The Hartree–Fock weight in the perylene radical cation, from energy moments

The perylene radical cation, C₂₀H₁₂⁺, has the SMILES c1cc2cccc3c4cccc5cccc(c(c1)c23)c54 when neutral, whose order numbers its heavy atoms. It is held planar, with these (y, z) in Å and their images under y → −y and z → −z: C1 (−2.43, −2.87), C2 (−1.23, −3.56), C3 (0, −2.86), C6 (2.44, −1.48), C7 (1.25, −0.73), C19 (0, −1.43). Hydrogens lie on the outer bisectors, with C–H = 1.09 Å. Ĥ is the Coulomb Hamiltonian of 19 π electrons (112 more are frozen) in 12 orbitals: π₁² π₂² π₃² π₄² π₅² π₆² π₇² π₈² π₉² π₁₀¹ of Hartree–Fock (ROHF) in 6-31G, and the lowest 2 of the 10 virtual π combinations closest to the STO-3G space. Its rounded integrals define a finite-basis problem, not the continuum one. Energies are in mEh, with totals counted from E(ROHF) = −763.916 Eh. The spin-averaged Fock levels are π₁ −708 (11% each on C19 and C20), π₂ −660 (12% each on C12 and C3), π₃ −616, π₄ −570, π₅ −565 (10% each on C12 and C3), π₆ −472 (10% each on C12 and C3), π₇ −469 (21% each on C19 and C20), π₈ −463 (13% each on C12 and C3), π₉ −461, π₁₀ −289, π₁₁ −38 and π₁₂ 68 (21% each on C19 and C20). Percentages are uncertified weights of orbitals on atoms and, below, of vectors in excitations i → a of the ROHF determinant (only the largest are listed).

ψ is the lowest of 2130 ²Au states (in D₂h), with energy E₀. Bound w = |⟨Φ|ψ⟩|², for the ROHF determinant Φ, from its Lanczos coefficients a_k (diagonal) and b_k, which encode its energy moments, and a sharp floor under the second level. Bounds are rounded outwards. Widths are taken from the printed bounds; other table entries, intermediate steps and diagnostics use unrounded values.

As exceptions, (V/D)², the share of the variance and the share of the slack come from the printed numbers.

The second ²Au level (87% π₄ → π₁₀), rounded down, is β = 169. A verified Cholesky factorization of Ĥ − β plus a rank-one term proves that only ψ lies below it (this step needs the whole matrix, and is not timed below). So w is Φ's whole weight below 169. These are the heaviest excitations in ψ, each with the norm V and mean energy D of its part of ĤΦ, and the first-order weight (V/D)² (all uncertified):
excitation | coupling V | energy D | (V/D)² | weight in ψ
π₉ → π₁₁ | 34 | 328 | 0.011 | 0.0087
π₆ π₈ → π₁₀ π₁₁ | 30 | 424 | 0.0050 | 0.0036
π₈ π₉ → π₁₀ π₁₂ | 35 | 505 | 0.0048 | 0.0035
π₇² → π₁₂² | 40 | 719 | 0.0031 | 0.0025
π₆ π₉ → π₁₁ π₁₂ | 40 | 707 | 0.0032 | 0.0023

Their V² make up 32% of the variance, b₁² = 142.98². With a₁ = 0, Cantelli's inequality gives w ≥ 169²/(169² + 142.98²) ≈ 0.582. Next, a₂ = 821.94, so the Ritz values are 410.97 ∓ √(410.97² + 142.98²) = −24.16 and 846.10. As E₀ is below the first, averaging (Ĥ − 846.10)² in Φ gives w ≤ (142.98² + 846.10²)/870.26² ≈ 0.973 (Gauss). For the other side, the pivots of the Lanczos matrix minus β start from d₁ = −169, with d₂ = 821.94 − 169 + 142.98²/169 = 773.9. Closing the chain with a* = β + b₂²/d₂ = 169 + 311.35²/773.9 = 294.3 makes β an eigenvalue, with the levels −36.2, 169 and 983.4 (Gauss–Radau) and the lowest eigenvector (1, −0.2532, 0.2385). No spectrum with these moments has less weight below β (Chebyshev–Markov–Stieltjes), so w ≥ 1/(1 + 0.2532² + 0.2385²) ≈ 0.892.

Repeating this for 9 steps (13 ms to find a_k and b_k), the lowest levels also enclose E₀ (Lehmann, Ritz). The last column uses the uncertified w = 0.95816:
k | a_k | b_k | d_k | a* | E₀ ≥ | E₀ ≤ | w ≥ | w ≤ | width/(1 − w)
1 | 0 | 143 | −169 | 48 | −121.0 | 0 | 0.582 | 1 | 10
2 | 822 | 311 | 774 | 294 | −36.2 | −24.1 | 0.892 | 0.973 | 1.9
3 | 1123 | 529 | 828 | 506 | −29.4 | −26.7 | 0.941 | 0.964 | 0.55
4 | 1375 | 614 | 869 | 603 | −28.03 | −27.35 | 0.9532 | 0.9606 | 0.18
5 | 1356 | 584 | 754 | 621 | −27.74 | −27.54 | 0.9565 | 0.9591 | 0.062
6 | 1481 | 679 | 860 | 705 | −27.658 | −27.597 | 0.95762 | 0.95854 | 0.022
7 | 1544 | 718 | 838 | 784 | −27.636 | −27.615 | 0.95797 | 0.95833 | 0.0086
8 | 1575 | 667 | 791 | 731 | −27.6282 | −27.6216 | 0.95809 | 0.95823 | 0.0033
9 | 1547 | 705 | 816 | 778 | −27.6260 | −27.6237 | 0.958141 | 0.958191 | 0.0012

At k = 3, 75% of the slack is in the lower bound, whose spectrum puts 0.031 at 169. The true second level has 0.00066, and the heaviest excited levels have 0.0054 at 282 (76% π₉ → π₁₁), 0.0017 at 440 (28% π₈ π₉ → π₁₀ π₁₂) and 0.0017 at 458 (13% π₅ π₈ → π₁₀ π₁₁), uncertified. Lowering β to 71 or 12 would leave w ≥ 0.893 or 0.671. Knowing E₀ = −27.63 would give Eckart's w ≥ 169/196.63 ≈ 0.859, and Gordon's w ≤ 1/(1 + (27.63/142.98)²) ≈ 0.965, and then [0.947, 0.960] at k = 2, [0.9558, 0.9587] at k = 3 and [0.95752, 0.95832] at k = 4.